A sum of squares for a cluster–Ising model on an infinite zigzag ladder

Each site has a spin ½ with Pauli matrices X, Y, Z, and a string is a product of these. H is the sum of h over all shifts of the site numbers by multiples of 2. Enclose the ground-state energy per cell, e₀, for
  (a) h = −2Z₁Z₂X₃Z₄Z₅ − 2Z₂Z₃X₄Z₅Z₆ + Z₁Z₂ + Z₁Z₃ + Z₂Z₃ + Z₂Z₄
  (b) h = −2Z₁Z₂X₃Z₄Z₅ − Z₂Z₃X₄Z₅Z₆ + Y₁Y₂ + 4Y₁Y₃ + 4Y₂Y₃ + 2Y₂Y₄

Bounds are rounded outwards (lower ones down, upper ones up). Unless stated otherwise, percentages come from the rounded numbers as printed.

(a) Giving each term its own lowest eigenvalue, e₀ ≥ −8. The aim is to write the energy as a constant plus squares A†A, whose means cannot be negative. H is unchanged by shifts. Average the ground state over them, and write ≃ between operators that then have equal means. In A†A, two strings with real coefficients leave a cross term only if they commute, and a relative factor i reverses that. Take
  A₁ = Z₂Z₄ − Z₂Z₅ − iZ₃Y₄Z₅Z₆
    A₁†A₁ = 3 − 2Z₄Z₅ − 2Z₂Z₃X₄Z₅Z₆ ≃ 3 − 2Z₂Z₃ − 2Z₂Z₃X₄Z₅Z₆
  A₂ = 6 − 5Z₃Z₄X₅Z₆Z₇ + 2Z₃Z₅ − Z₂Z₅ + 2iZ₄Y₆Z₇Z₈
    A₂†A₂ = 70 − 60Z₃Z₄X₅Z₆Z₇ + 24Z₃Z₅ − 12Z₂Z₅ − 20Z₃X₅X₆Z₈ − 4Z₂Z₃ ≃ 70 − 60Z₁Z₂X₃Z₄Z₅ + 24Z₁Z₃ − 12Z₂Z₅ − 20Z₁X₃X₄Z₆ − 4Z₂Z₃
  A₃ = 6 − 5Z₂Z₃X₄Z₅Z₆ + 3Z₂Z₄ + 3Z₃Z₄ + 2Z₄Z₅ − 2iZ₁Z₂Y₃Z₅
    A₃†A₃ = 87 − 60Z₂Z₃X₄Z₅Z₆ + 36Z₂Z₄ + 36Z₃Z₄ + 24Z₄Z₅ + 20Z₁X₃X₄Z₆ + 18Z₂Z₃ + 12Z₂Z₅ + 12Z₃Z₅ − 12Z₁Z₂X₃Z₄Z₅ ≃ 87 − 60Z₂Z₃X₄Z₅Z₆ + 36Z₂Z₄ + 36Z₁Z₂ + 42Z₂Z₃ + 20Z₁X₃X₄Z₆ + 12Z₂Z₅ + 12Z₁Z₃ − 12Z₁Z₂X₃Z₄Z₅
Let W = A₁†A₁ + A₂†A₂ + A₃†A₃, and compare it with the energy term by term:
operator | coefficient in W | in 36h
Z₁Z₂X₃Z₄Z₅ | −60 − 12 = −72 | −72
Z₂Z₃X₄Z₅Z₆ | −2 − 60 = −62 | −72
Z₁Z₂ | 36 | 36
Z₁Z₃ | 24 + 12 = 36 | 36
Z₂Z₃ | −2 − 4 + 42 = 36 | 36
Z₂Z₄ | 36 | 36
Z₂Z₅ | −12 + 12 = 0 | 0
Z₁X₃X₄Z₆ | −20 + 20 = 0 | 0
1 | 3 + 70 + 87 = 160 | 0
So 36h ≃ W − 160 − 10Z₂Z₃X₄Z₅Z₆. As ⟨W⟩ ≥ 0 and no string's mean exceeds 1 in size, e₀ ≥ (−160 − 10)/36 = −85/18 ≥ −4.7223.

For an upper bound, start from the uniform mixture with Z₁Z₂X₃Z₄Z₅ = Z₂Z₃X₄Z₅Z₆ = 1, repeated every two sites. With c = cos θ and s = sin θ, U = exp(iθG/2) has U†PU = cP + i·sPG if P anticommutes with G. Apply U, with all its repeats, in turn for
  G = Z₂Z₃Y₄Z₆, c₁ = 24/25, s₁ = −7/25
  G = Z₂Y₄Z₅Z₆, c₂ = 40/41, s₂ = −9/41
Only products of the fixed strings have nonzero means in the starting state, so ⟨Z₁Z₂X₃Z₄Z₅⟩ = ⟨Z₂Z₃X₄Z₅Z₆⟩ = c₁c₂ = 192/205, ⟨Z₁Z₂⟩ = c₁s₂ = −216/1025, ⟨Z₁Z₃⟩ = 0, ⟨Z₂Z₃⟩ = s₁c₂ = −56/205, ⟨Z₂Z₄⟩ = c₁s₁c₂s₂ = 12096/210125. This gives ⟨h⟩ = −2·(192/205) − 2·(192/205) − 216/1025 − 56/205 + 12096/210125 ≤ −4.1726.

Hence −4.7223 ≤ e₀ ≤ −4.1726, a gap of 13% of the trial energy's depth below the spectrum's mean (at 0). A ring of 12 sites gives −4.384 (uncertified). Of the unrounded lower bound's slack in that ring, in shares rounded to add up, the squares in turn hold 12%, 45%, 37%, and the leftover terms 6%.

(b) Term by term, e₀ ≥ −14. Average as before. Take
  A₁ = 3 − Z₂Z₃X₄Z₅Z₆ − Y₁Y₂ + 2Y₁Y₃
    A₁² = 15 − 6Z₂Z₃X₄Z₅Z₆ − 6Y₁Y₂ + 12Y₁Y₃ − 4Y₂Y₃
  A₂ = 4 + Y₁Y₃ + 2Y₂Y₃ + Y₂Y₄ − Z₃Z₄X₅Z₆Z₇
    A₂² = 23 + 8Y₁Y₃ + 16Y₂Y₃ + 8Y₂Y₄ − 8Z₃Z₄X₅Z₆Z₇ + 4Y₁Y₂ + 2Y₁Y₂Y₃Y₄ + 4Y₃Y₄ ≃ 23 + 8Y₁Y₃ + 16Y₂Y₃ + 8Y₂Y₄ − 8Z₁Z₂X₃Z₄Z₅ + 8Y₁Y₂ + 2Y₁Y₂Y₃Y₄
Let W = 2A₁² + 3A₂²:
operator | in W | in 12h
Z₁Z₂X₃Z₄Z₅ | 3·(−8) = −24 | −24
Z₂Z₃X₄Z₅Z₆ | 2·(−6) = −12 | −12
Y₁Y₂ | 2·(−6) + 3·8 = 12 | 12
Y₁Y₃ | 2·12 + 3·8 = 48 | 48
Y₂Y₃ | 2·(−4) + 3·16 = 40 | 48
Y₂Y₄ | 3·8 = 24 | 24
Y₁Y₂Y₃Y₄ | 3·2 = 6 | 0
1 | 2·15 + 3·23 = 99 | 0
So 12h ≃ W − 99 + 8Y₂Y₃ − 6Y₁Y₂Y₃Y₄. Thus e₀ ≥ (−99 − 8 − 6)/12 = −113/12 ≥ −9.4167.

For an upper bound, take the uniform mixture with Y₂Y₃ = Y₂Y₄ = −1, repeated every two sites. Only products of the fixed strings have nonzero means, so ⟨Z₁Z₂X₃Z₄Z₅⟩ = ⟨Z₂Z₃X₄Z₅Z₆⟩ = 0, ⟨Y₁Y₂⟩ = 1, ⟨Y₁Y₃⟩ = −1. This gives ⟨h⟩ = 1 + 4·(−1) + 4·(−1) + 2·(−1) = −9.

Hence −9.4167 ≤ e₀ ≤ −9, a gap of 4.6% of the trial energy's depth below the spectrum's mean (at 0). A ring of 12 sites gives −9.168. The squares hold 59%, 33%, and the leftover terms 8%.